Handy–Bessis bounds for the well x⁴ − 0.5x² − 2x

A particle on the whole line has H = ½p² + V, with V = x⁴ − 0.5x² − 2x and ħ = m = 1. Bound the lowest level, E₀.

Bounds, including derived ones, are rounded outwards (lower ones down, upper ones up). Widths come from the printed numbers.

The lowest state has no node, so μₜ = ∫xᵗψ dx are the moments of a positive measure. For a test function h, (H − E)h = R with
  R = −0.5h″ + (x⁴ − 0.5x² − 2x − E)h.
At E = E₀, ∫Rψ dx = 0. Taking h = xᵗ gives
  μₜ₊₄ − 0.5μₜ₊₂ − 2μₜ₊₁ − Eμₜ − 0.5t(t − 1)μₜ₋₂ = 0
With μ₀ = 1, in terms of E, μ₁, μ₂ and μ₃,
  μ₄ = E + 2μ₁ + 0.5μ₂
  μ₅ = Eμ₁ + 2μ₂ + 0.5μ₃
  μ₆ = 1 + 0.5E + μ₁ + 0.25μ₂ + Eμ₂ + 2μ₃
  μ₇ = 2E + 7μ₁ + 0.5Eμ₁ + 2μ₂ + 0.25μ₃ + Eμ₃

Their Hankel matrix must be positive. For instance,
  μ₂μ₄ − μ₃² = Eμ₂ + 2μ₁μ₂ + 0.5μ₂² − μ₃² ≥ 0
  μ₄μ₆ − μ₅² = E + 0.5E² + 2μ₁ + 2Eμ₁ + 0.5μ₂ + 0.5Eμ₂ + E²μ₂ + 2Eμ₃ + 2μ₁² − E²μ₁² + μ₁μ₂ − 2Eμ₁μ₂ + 4μ₁μ₃ − Eμ₁μ₃ − 3.875μ₂² + 0.5Eμ₂² − μ₂μ₃ − 0.25μ₃² ≥ 0
Where that fails, some h has R > 0, which the integral above forbids at E₀. At E = −1,
  h = x⁴ − 3x³ + 2x + 5
  h″ = 12x² − 18x
  R = x⁸ − 3x⁷ − 0.5x⁶ + 1.5x⁵ + 12x⁴ − 4x³ − 12.5x² + x + 5
R is positive, with minimum 0.35 at x ≈ 0.911. As h > 0 too, the local energy E + R/h exceeds E, and E₀ > −1 (Barta).
At E = 1,
  h = x⁶ − 3x⁵ − 10x⁴ + 24x³ + 44x² − 50x − 64
  h″ = 30x⁴ − 60x³ − 120x² + 144x + 88
  R = x¹⁰ − 3x⁹ − 10.5x⁸ + 23.5x⁷ + 54x⁶ − 39x⁵ − 139x⁴ − 57x³ + 148x² + 106x + 20
R is positive, with minimum 1.7 at x ≈ −0.354. Here h changes sign at x ≈ −1.00 and 1.79. Kept only where h < 0, so that hR < 0, the test function is a trial state of energy below E, so E₀ < 1.
The table has the best bounds found as more moments are used, each with an exactly checked h. Diagonalization guides the search for E. The interval's width is relative to the first excitation energy, E₁ − E₀ ≈ 2.15.

moments up to | matrix size | E₀ | width | seconds
x⁴ | 3 | ≥ −1.6 | — | 0.02
x⁶ | 4 | ≥ −1.6 | — | 0.03
x⁸ | 5 | ≥ −0.9 | — | 0.03
x¹⁰ | 6 | [−0.60, 0.6] | 0.56 | 0.04
x¹² | 7 | [−0.50, −0.02] | 0.22 | 0.04
x¹⁴ | 8 | [−0.29, −0.04] | 0.12 | 0.05
x¹⁶ | 9 | [−0.28, −0.188] | 0.043 | 0.07
x²⁰ | 11 | [−0.227, −0.211] | 0.0074 | 0.09
x²⁴ | 13 | [−0.2215, −0.2193] | 0.0010 | 0.1
x²⁸ | 15 | [−0.22102, −0.22071] | 1.4×10⁻⁴ | 0.2
x³² | 17 | [−0.220880, −0.220838] | 2.0×10⁻⁵ | 0.2
x⁴⁰ | 21 | [−0.22084931, −0.2208486] | 3.3×10⁻⁷ | 0.4

Any positive factor may multiply both the measure and the test function, which changes the recursion. With moments up to x¹⁶, and factors scaled to the diagonalized state's size:

factor | E₀ | width
exp(−0.16x²) | [−0.246, −0.193] | 0.025
exp(−0.4x²) | [−0.227, −0.202] | 0.012
exp(−x²) | [−0.2250, −0.2196] | 0.0025

With the factor exp(−x²),
  R = −0.5h″ + 2xh′ + (x⁴ − 2.5x² − 2x + 1 − E)h
  μₜ₊₄ − 2.5μₜ₊₂ − 2μₜ₊₁ + [(2t + 1) − E]μₜ − 0.5t(t − 1)μₜ₋₂ = 0
At E = −0.26,
  h = x⁸ − 2x⁷ − 3x⁶ + 5x⁴ + 10x³ + 20x² + 19.5x + 16.13
  h′ = 8x⁷ − 14x⁶ − 18x⁵ + 20x³ + 30x² + 40x + 19.5
  h″ = 56x⁶ − 84x⁵ − 90x⁴ + 60x² + 60x + 40
  R = x¹² − 2x¹¹ − 5.5x¹⁰ + 3x⁹ + 33.76x⁸ − 14.52x⁷ − 60.28x⁶ + 26.5x⁵ + 37.43x⁴ − 16.15x³ − 4.125x² + 1.31x + 0.3238
R is positive, with minimum 0.073 at x ≈ −0.206. Also h > 0, so E₀ > −0.26.
At E = −0.16,
  h = x⁸ + 100x⁶ + 40x⁵ − 100x⁴ − 360x³ − 530x² − 630x − 450
  h′ = 8x⁷ + 600x⁵ + 200x⁴ − 400x³ − 1080x² − 1060x − 630
  h″ = 56x⁶ + 3000x⁴ + 800x³ − 1200x² − 2160x − 1060
  R = x¹² + 97.5x¹⁰ + 38x⁹ − 332.84x⁸ − 660x⁷ + 928x⁶ + 916.4x⁵ − 821x⁴ − 342.6x³ + 250.2x² − 10.8x + 8
R is positive, with minimum 1.5 at x ≈ 0.657. Here h changes sign at x ≈ −1.04 and 2.03, so E₀ < −0.16.

moments up to | E₀ with this factor | width | seconds
x⁴ | ≥ −3.0 | — | 0.02
x⁶ | [−0.67, 1.4] | 0.96 | 0.03
x⁸ | [−0.44, 0.25] | 0.32 | 0.03
x¹⁰ | [−0.39, −0.177] | 0.099 | 0.03
x¹² | [−0.248, −0.179] | 0.032 | 0.03
x¹⁴ | [−0.2257, −0.206] | 0.0092 | 0.05
x¹⁶ | [−0.2250, −0.2196] | 0.0025 | 0.06
x²⁰ | [−0.22094, −0.22052] | 2.0×10⁻⁴ | 0.09
x²⁴ | [−0.220867, −0.220836] | 1.4×10⁻⁵ | 0.1
x²⁸ | [−0.2208507, −0.2208484] | 1.1×10⁻⁶ | 0.2
x³² | [−0.22084916, −0.22084899] | 7.9×10⁻⁸ | 0.2

Perturbation theory about the oscillator 2x², whose lowest state is exp(−x²), multiplies that state by 1 + h₁ + h₂ + …, with
  h₁ = (16x + 7x² − 2x⁴)/16
  h₂ = (480x + 834x² + 544x³ + 93x⁴ − 192x⁵ − 68x⁶ + 12x⁸)/1536
Its partial sums, of the terms as rounded, compare with the best bounds on E₀ as follows.

order | energy term | sum | (sum − nearer bound)/(E₁ − E₀)
0 and 1 | 0.5625 | 0.5625 | 0.36
2 | −139/256 ≈ −0.5430 | 0.0195 | 0.11
3 | −1041/4096 ≈ −0.2542 | −0.2347 | −0.0064
4 | ≈ −0.0950 | −0.3297 | −0.051
5 | ≈ 0.0511 | −0.2786 | −0.027
6 | ≈ 0.0305 | −0.2481 | −0.013

Let E* be the lowest level for V = x⁴ − 0.25x² − 2x. With test functions exp(−x²) h,
  R = −0.5h″ + 2xh′ + (x⁴ − 2.25x² − 2x + 1 − E)h
  μₜ₊₄ − 2.25μₜ₊₂ − 2μₜ₊₁ + [(2t + 1) − E]μₜ − 0.5t(t − 1)μₜ₋₂ = 0
  μ₄ = −1 + E + 2μ₁ + 2.25μ₂
  μ₅ = −3μ₁ + Eμ₁ + 2μ₂ + 2.25μ₃
  μ₆ = (−20 + 36E + 72μ₁ + μ₂ + 16Eμ₂ + 32μ₃)/16
At E = −0.6,
  h = x² + 0.5x + 0.8
  h′ = 2x + 0.5
  h″ = 2
  R = x⁶ + 0.5x⁵ − 1.45x⁴ − 3.125x³ + 2.8x² + 0.2x + 0.28
R is positive, with minimum 0.17 at x ≈ 1.07. Also h > 0, so E* > −0.6.
At E = −0.02,
  h = x⁶ + x⁵ − x⁴ − 3.9x³ − 6.4x² − 8x − 6.2
  h′ = 6x⁵ + 5x⁴ − 4x³ − 11.7x² − 12.8x − 8
  h″ = 30x⁴ + 20x³ − 12x² − 23.4x − 12.8
  R = x¹⁰ + x⁹ − 3.25x⁸ − 8.15x⁷ + 6.87x⁶ + 13.795x⁵ − 8.02x⁴ − 6.578x³ + 3.822x² − 0.06x + 0.076
R is positive, with minimum 0.060 at x ≈ 0.680. Here h changes sign at x ≈ −1.28 and 1.99, so E* < −0.02.
Moments up to x³² put E* in [−0.06908640, −0.06908628], and E* − E₀ in [0.15176259, 0.15176288].